Diffusion coefficient of a lattice gas whose particles have two internal states

Each site of an infinite chain is empty (0) or holds one particle, in state X or Y. Strings of adjacent sites change at these rates:
X0 ⇌ 0X: 2 both ways
Y0 ⇌ 0Y: 1 both ways
X ⇌ Y: 2 both ways
XX ⇌ YY: 1 both ways
In equilibrium the sites are independent, and 0, X, Y have probabilities 1/3, 1/3, 1/3. Particles are conserved, so there is no gap: if nothing else is conserved, hydrodynamics predicts that a wave of small wave number k relaxes at the rate Dk². Bound the Green–Kubo coefficient D.

Bounds are rounded outwards (lower ones down, upper ones up). Percentages come from the printed bounds, and the one after “at least” is rounded down.

The density is 2/3, and the particle number's variance per site is χ = 2/9. By the Varadhan–Spohn formula, Dχ is the infimum of ΣPc(d + δG)². The sum is over the forward moves, of probability P, rate c and particle displacement d, and δG is the change in any weighted count G of local patterns. G = 0 gives Dχ ≤ (1/9)(2) + (1/9) = 1/3, so D ≤ 3/2.

Upper bounds. Let N count a pattern, with * for any site. Scaling one count optimally removes b²/A, where b = ΣPc·d·δG and A = ΣPc·δG². For G = N(XY) − N(YX), the flux Pc splits by (d, δG), apart from (0, 0), as (0, −1): 14/81, (0, 1): 14/81, (1, −2): 1/81, (1, −1): 4/81, (1, 0): 4/27, (1, 1): 8/81, (1, 2): 2/81. The distinct gains from a pattern of up to 3 sites that contains no 0, alone or less its mirror image:
G | b | A | D ≤
N(XY) | 1/27 | 37/81 | 1.487
N(XXY) | 1/81 | 178/729 | 1.498
N(XY) − N(YX) | 2/27 | 52/81 | 1.462
N(XXY) − N(YXX) | 2/81 | 232/729 | 1.492
Together, N(XY) − N(YX) and N(X*Y) − N(Y*X) have A = [[52,−8], [−8,56]]/81 and b = (2/27, 0). The weights −A⁻¹b = (−21/178, −3/178) remove b·A⁻¹b, and give D ≤ 1.461.

Lower bounds. Take other reversible rates a, of either sign, on the same moves, such that forward minus backward rates in a window equal h(window less its last site) − h(window less its first). Then ΣPa·δG = 0 for every G, and Cauchy–Schwarz gives Dχ ≥ (ΣPad)²/Σ(Pa²/c).
With each rule padded to 2 sites (an odd extra site goes on the right), take a = 10 for X0→0X, 9 for Y0→0Y, 1 for XX→YX, 1 for XY→YY, −1 for XX→YY, and otherwise 0. Then h = 10[X] + 9[Y], where brackets test a pattern. So Dχ ≥ (19/9)²/(133/9), and D ≥ 19/14.
With each rule padded to 3 sites (an odd extra site goes on the right), take a = 5 for X00→0X0, 5 for X0X→0XX, 5 for X0Y→0XY, 3 for Y00→0Y0, 3 for Y0X→0YX, 3 for Y0Y→0YY, 1 for 0XX→0YX, 1 for 0XY→0YY, −1 for XX0→XY0, −1 for YX0→YY0, and otherwise 0. Then h = 5[X*] − [XX] − [XY] + 3[Y*] + [YX] + [YY]. So Dχ ≥ (8/9)²/(133/54), and D ≥ 192/133.

Optimizing over all patterns, or all such rates, within a window:
sites | independent choices of a | D ≥ | D ≤ | seconds
2 | 2 | 1.357 | 1.4616 | <0.01
3 | 4 | 1.444 | 1.45985 | 0.01
4 | 15 | 1.4557 | 1.45975 | 0.1
5 | 41 | 1.45915 | 1.45974 | 0.6
6 | 128 | 1.45955 | – | 1

So 1.45955 ≤ D ≤ 1.45974, a width of 0.013% of the upper bound. The uncorrelated estimate G = 0 is too high by at least 2.7%. With the same rates at other densities (a on 5 sites, G on 4):
density | bound from G = 0 | D ≥ | D ≤
2/11 | 1.500 | 1.485 | 1.487
2/5 | 1.500 | 1.472 | 1.473
6/7 | 1.500 | 1.451 | 1.453
18/19 | 1.500 | 1.448 | 1.449